Frustrating spins 1/2 on a gyroelongated triangular bipyramid

All 8 sites have spin s = 1/2. H = Σ J Sᵢ·Sⱼ over 18 bonds:
J = 1 on 1–3, 2–3, 3–4, 3–6, 3–7, 4–8, 5–8, 6–8
J = −1 on 1–4, 1–5, 1–7, 2–5, 2–6, 2–7, 4–5, 4–6, 5–6
J = x on 1–2
As x rises from 0, bound the first point x* at which the ground state's total spin changes.

Bounds are rounded outwards (lower ones down, upper ones up), and the intercepts and slopes of the states' lines are rounded up. Percentages come from the printed bounds.

Write H = A + xB. For x ≤ 0, Lieb–Mattis applies to the sublattices {1,2,4,5,6,7} and {3,8}, of spins 6×1/2 = 3 and 2×1/2 = 1, so S = 2. Let E be the lowest energy with S = 2, and F that of the other 4 sectors. Certified diagonalization (<0.1 s) gives, at x = 0:
S | multiplets | energy ≥ | slope ⟨B⟩ ≤
0 | 14 | −2.774 | −0.711
1 | 28 | −3.720 | 0.250
2 | 20 | −5.098 | 0.250
3 | 7 | −3.291 | 0.251
4 | 1 | −0.251 | 0.251

Split B into solvable pieces:
  S₁·S₂ ≥ −(1/2)×(1/2 + 1) = −0.75
So B ≥ −0.75. By Weyl, F ≥ −3.72 − 0.75x while E's state at x = 0 gives E ≤ −5.097 + 0.25x, so x* ≥ 1.377/1 ≥ 1.37.

E and F are concave, so they lie above their chords and below their states' lines ⟨A⟩ + x⟨B⟩. The spin holds while one of E's lines is under F's chords, and has changed once one of F's lines is under E's chords. A coarse scan first finds the spin changed at x = 2, so start there.
x = 2: E ≥ −4.598 with line −5.097 + 0.25x, and F ≥ −4.746 (S = 1) with line −3.289 − 0.727x.
  −5.097 + 0.25x minus F's chord is −1.377 at 0 and 0.149 at 2, so x* ≥ 2×1.377/1.526 ≥ 1.804.
  −3.289 − 0.727x minus E's chord is 1.809 at 0 and −0.145 at 2, so x* ≤ 2×1.809/1.954 ≤ 1.852.
x = 1.83: E ≥ −4.641 with line −5.097 + 0.25x, and F ≥ −4.622 (S = 1) with line −3.294 − 0.725x.
  [0, 1.83] is safe: at worst, at 1.83, −4.639 < −4.622.
  −5.097 + 0.25x minus F's chord is −0.0175 at 1.83 and 0.149 at 2, so x* ≥ 1.83 + 0.17×0.0175/0.1665 ≥ 1.8478.
  −3.294 − 0.725x minus E's chord is 0.02025 at 1.83 and −0.146 at 2, so x* ≤ 1.83 + 0.17×0.02025/0.16625 ≤ 1.8508.

So 1.8478 ≤ x* ≤ 1.8508. The width is 0.16% of the lower end, and Weyl's bound reached 74% of that end. To first order in x, S = 0 would cross at (−2.774 + 5.098)/(0.25 + 0.711) ≈ 2.42. Classical spins start to cant near 1.92. Further diagonalization finds a ground state with S = 1 at x = 1.86, 2, 3, 5 and 10.